Two biased qubits with antisymmetric exchange, and one mode with transverse coupling

With Pauli matrices X, Y, Z and an untruncated oscillator a, in units of a's quantum,
H = 0.1(X₁ + X₂) + 1.5Z₁ + 3Z₂ + 0.5(X₁Z₂ − Z₁X₂) + a†a + (0.5X₁ + 0.25X₂)(a + a†).
Bound the ground energy E from below, by sums of squares and by constraints on the ground state's moments.

Bounds are rounded outwards (lower ones down, upper ones up). Gaps and percentages come from the printed numbers.

H is real. A Ritz state with up to 6 quanta gives E ≤ −4.69068802, which is S ≈ 0.0790 below the uncoupled level at −4.6117. Dropping the square A†A with A = 0.5X₁ + 0.25X₂ + a leaves −0.3125 + 0.1(X₁ + X₂) + 1.5Z₁ + 3Z₂ − 0.25X₁X₂ + 0.5(X₁Z₂ − Z₁X₂), so E ≥ −4.9307, a gap of 3.0 S.

Any other squares A†A may be dropped too, if what remains acts on the qubits alone. Letting A combine a, a† and qubit operators of the same symmetry gives −4.6927, closing 99% of that gap. Further terms in A, the best pair first, with the runners-up in brackets:
Z₁a and Z₁a†: −4.69093, 99.9% closed (in their place, the pair with Z₁Z₂a would reach about −4.69100 and that with Y₁Y₂a −4.69164).

Pruned and rounded, such a certificate is H = R + Σ Qᵢⱼvᵢ†vⱼ, with Q positive semidefinite and given by its lower triangle:
v = (X₁, iY₁, Z₁, X₂, iY₂, iZ₁Y₂, a, a†, Z₁a),
Q = [0.673; −0.647, 0.645; 0.084, −0.092, 0.018; 0.389, −0.381, 0.052, 0.229; −0.393, 0.39, −0.056, −0.232, 0.238; 0.019, −0.019, 0.003, 0.011, −0.012, 0.002; 0.321, −0.181, −0.029, 0.143, −0.111, 0.005, 0.935; 0.176, −0.183, 0.029, 0.107, −0.111, 0.005, 0, 0.056; −0.002, 0.003, 0, 0, 0, 0, 0, 0, 0.009].
Expanding reproduces H's terms with oscillators, here up to adjoints:
X₁a: 0.321 + 0.176 + 0.003 = 0.5
X₂a: 0.143 + 0.107 = 0.25
a†a: 0.935 + 0.056 + 0.009 = 1
iY₁a: 0.002 + 0.181 − 0.183 = 0
Z₁a: −0.029 + 0.029 = 0
iY₂a: 0.111 − 0.111 = 0
iZ₁Y₂a: −0.005 + 0.005 = 0
What remains is R = −1.861 + 0.284X₁ + 0.23Z₁ + 0.1X₂ + 2.536Z₂ − 0.778X₁X₂ + 0.5X₁Z₂ − 0.818Y₁Y₂ − 0.604Z₁X₂ + 0.022Z₁Z₂, whose lowest eigenvalue gives E ≥ −4.703. This short version closes 95% of the first gap.

Allowing every A that is linear in the oscillator is the same as minimizing ⟨H⟩ over moments of degree 2 with all ⟨A†A⟩ ≥ 0, and gives −4.69068807. An eigenstate also has ⟨[H, O]⟩ = 0.
A ground state has ⟨O†[H, O]⟩ ≥ 0 as well, since O cannot lower its energy. One case limits the fourth moment:
O = a²: ⟨X₁a†²a + 0.5X₂a†²a + 2a†²a²⟩ ≤ 0.

In the table O runs over the products whose commutator fits the degree, and ⟨Oᵢ†[H, Oⱼ]⟩ is a positive matrix. A row keeps the bound from a subset of its constraints if that came out higher.
constraints | moments | lower bound | gap/S | time
degree 2: squares | 51 | −4.69068807 | 6.3e-7 | 10 ms
and [H, O] | 51 | −4.69068804 | 2.5e-7 | 20 ms
and O†[H, O] | 51 | −4.69068804 | 2.5e-7 | 40 ms
degree 4: squares alone | 125 | −4.69068807 | 6.3e-7 | 30 ms
and O†[H, O] for O = a² | 125 | −4.69068807 | 6.3e-7 | 40 ms
and [H, O] | 125 | −4.69068804* | 2.5e-7 | 50 ms
and O†[H, O] | 125 | −4.69068804* | 2.5e-7 | 0.2 s
*Proved, but the solver was too inaccurate to tell whether these constraints give more.
Squares of degree 4 alone gain nothing, as their quartic terms cannot cancel. The solver's residuals are bounded with the ground state's ‖aᵏψ‖ ≤ 0.75ᵏ, which follows from taking those powers for O. Maximizing ⟨H⟩ under the last row's constraints gives E ≤ −4.6906880 with no trial state.

With ⟨H⟩ held below the Ritz bound, the sixth row encloses these moments of the equal mixture of ground states:
moment | first row's optimum (uncertified) | proved
⟨X₁⟩ | 0.284 | [0.2840, 0.2841]
⟨Z₁⟩ | −0.925 | [−0.9253, −0.9252]
⟨X₂⟩ | −0.169 | [−0.1693, −0.1692]
⟨Z₂⟩ | −0.980 | [−0.9801, −0.9800]
⟨X₁Z₂⟩ | −0.290 | [−0.2902, −0.2901]
⟨Z₁X₂⟩ | 0.181 | [0.1807, 0.1808]
⟨X₁a⟩ | −0.155 | [−0.1555, −0.1554]
⟨X₂a⟩ | −0.031 | [−0.0311, −0.0310]
⟨a²⟩ | 0.085 | [0.0854, 0.0855]